Ground-state positivity for a compass model in a field on a star with three arms

Each site has a spin ½ with Pauli matrices X, Y, Z, and a string is a product of these. Without a trial state, bound ⟨O⟩ from below in every ground state, for
  (a) H = −3X₁X₂ − Z₁Z₃ − 3Y₁Y₄ − X₁ − X₂ − X₃ − X₄
    O = Y₁Y₄
  (b) H = −3Y₁Y₂ − 3Z₁Z₃ − 3X₁X₄ − Z₁ − Z₂ − Z₃ − Z₄
    O = Z₁Z₃

Lower bounds are rounded down. Percentages come from the rounded numbers as printed.

(a) No operator A can lower a ground state's energy E₀, so ⟨A†[H, A]⟩ = ⟨A†(H − E₀)A⟩ ≥ 0. Write Re for the Hermitian part. Squares have nonnegative means in any state. A commutator with H has mean 0 in any eigenstate. Take
  A₁ = 8Z₄ + 4iY₁X₄ + X₁Z₄ − 8iY₄
    [H, A₁] = 24Z₁X₂X₄ − 8X₁Z₃X₄ − 2iY₁Z₃Z₄ − 48iY₁X₄ − 40Z₄ + 8Z₁X₄ + 2iX₁Y₄ + 16iY₄
    Re(A₁†[H, A₁]) = −640 + 96X₁X₂ + 34Z₁Z₃ + 552Y₁Y₄ − 24X₁ + 32X₁X₄ + 24Y₁X₂Y₄ + 450X₄ + 192Z₁X₂Z₄ − 64X₁Z₃Z₄ + 72Z₁Z₄
  A₂ = 5 − 6X₄ + 3iZ₁X₂Y₄ − iX₁Z₃Y₄
    A₂†A₂ = 71 − 60X₄ + 36Z₁X₂Z₄ − 12X₁Z₃Z₄
  i[H, Z₁X₂Y₄]/2 = −3Y₁Y₄ + 3X₁X₂ − Y₁X₂Y₄ + Z₁X₂Z₄, whose mean is 0
  i[H, X₁Z₃Y₄]/2 = Y₁Y₄ − 3Z₁Z₃ − X₁Y₃Y₄ + X₁Z₃Z₄, whose mean is 0
  i[H, Z₁Y₄]/2 = −3Y₁X₂Y₄ + 3X₁ − Y₁Y₄ + Z₁Z₄, whose mean is 0
  i[H, Y₁Z₄]/2 = 3Z₁X₂Z₄ − X₁Z₃Z₄ + 3X₄ + Z₁Z₄ − Y₁Y₄, whose mean is 0
Let W = Re(A₁†[H, A₁]) + 3A₂†A₂ − 30(i[H, Z₁X₂Y₄]/2) + 10(i[H, X₁Z₃Y₄]/2) + 18(i[H, Z₁Y₄]/2) − 90(i[H, Y₁Z₄]/2), and compare it with O term by term:
operator | coefficient in W | in 724·O
Y₁Y₄ | 552 − 30·(−3) + 10 + 18·(−1) − 90·(−1) = 724 | 724
X₁X₂ | 96 − 30·3 = 6 | 0
Z₁Z₃ | 34 + 10·(−3) = 4 | 0
X₁ | −24 + 18·3 = 30 | 0
X₁X₄ | 32 | 0
Y₁X₂Y₄ | 24 − 30·(−1) + 18·(−3) = 0 | 0
X₄ | 450 + 3·(−60) − 90·3 = 0 | 0
Z₁X₂Z₄ | 192 + 3·36 − 30 − 90·3 = 0 | 0
X₁Z₃Z₄ | −64 + 3·(−12) + 10 − 90·(−1) = 0 | 0
Z₁Z₄ | 72 + 18 − 90 = 0 | 0
X₁Y₃Y₄ | 10·(−1) = −10 | 0
1 | −640 + 3·71 = −427 | 0
So 724·O = W + 427 − 6X₁X₂ − 4Z₁Z₃ − 30X₁ − 32X₁X₄ + 10X₁Y₃Y₄. As ⟨W⟩ ≥ 0 and no string's mean exceeds 1 in size, ⟨O⟩ ≥ (427 − 6 − 4 − 30 − 32 − 10)/724 = 345/724 ≥ 0.4765.

Numerically (uncertified) the mean is 0.507, of which the bound proves 94%.

(b) Take
  A₁ = 3Y₁ − 4iX₁Z₃ + 2Y₂ − 2iX₁ + 2Y₁Z₃
    [H, A₁] = 24Z₁Y₂Z₃ − 28Y₁ + 12Z₁Y₂ + 22iX₁Z₃ − 20Y₁Z₃ + 18iX₁ − 18iZ₁X₄ − 12iZ₁Z₃X₄ + 4iX₂
    Re(A₁†[H, A₁]) = −248 + 64Y₁Y₂ + 56Y₁Y₂Z₃ + 302Z₁Z₃ − 232Z₃ + 258Z₁ + 78X₁X₄ + 72X₁Z₃X₄ + 8Z₂ − 16X₁X₂Z₃ − 8X₁X₂
  A₂ = 3X₃ + 2iZ₁Y₃ + Y₁Y₂X₃ + 2Z₁X₃ + 4iY₃
    [H, A₂] = 12X₁Y₂Y₃ − 20X₃ − 10iX₁Y₂X₃ − 2iY₁Y₂Y₃ − 22iZ₁Y₃ − 18iY₃ − 28Z₁X₃ − 12Y₁Y₃X₄ − 6iZ₁Y₂X₃X₄ + 12iY₁X₃X₄ + 2iY₁X₂X₃
    Re(A₂†[H, A₂]) = −232 + 16Y₁Y₂ − 20Y₁Y₂Z₃ + 266Z₁Z₃ + 236Z₃ − 258Z₁ + 54X₁X₄ − 48X₁Z₃X₄ + 2Z₂ − 4X₁X₂Z₃ + 4X₁X₂
  i[H, X₁Y₂Z₃]/2 = −3Z₁Z₃ + 3Y₁Y₂ + Y₁Y₂Z₃ − X₁X₂Z₃, whose mean is 0
  i[H, Y₁Z₃X₄]/2 = −3X₁X₄ + 3Z₁Z₃ − X₁Z₃X₄ + Y₁Z₃Y₄, whose mean is 0
Let W = Re(A₁†[H, A₁]) + Re(A₂†[H, A₂]) − 27(i[H, X₁Y₂Z₃]/2) + 24(i[H, Y₁Z₃X₄]/2):
operator | in W | in 721·O
Z₁Z₃ | 302 + 266 − 27·(−3) + 24·3 = 721 | 721
Y₁Y₂ | 64 + 16 − 27·3 = −1 | 0
Y₁Y₂Z₃ | 56 − 20 − 27 = 9 | 0
Z₃ | −232 + 236 = 4 | 0
Z₁ | 258 − 258 = 0 | 0
X₁X₄ | 78 + 54 + 24·(−3) = 60 | 0
X₁Z₃X₄ | 72 − 48 + 24·(−1) = 0 | 0
Z₂ | 8 + 2 = 10 | 0
X₁X₂Z₃ | −16 − 4 − 27·(−1) = 7 | 0
X₁X₂ | −8 + 4 = −4 | 0
Y₁Z₃Y₄ | 24 | 0
1 | −248 − 232 = −480 | 0
So 721·O = W + 480 + Y₁Y₂ − 9Y₁Y₂Z₃ − 4Z₃ − 60X₁X₄ − 10Z₂ − 7X₁X₂Z₃ + 4X₁X₂ − 24Y₁Z₃Y₄. Thus ⟨O⟩ ≥ (480 − 1 − 9 − 4 − 60 − 10 − 7 − 4 − 24)/721 = 361/721 ≥ 0.5006.

Numerically the mean is 0.762, of which the bound proves 66%.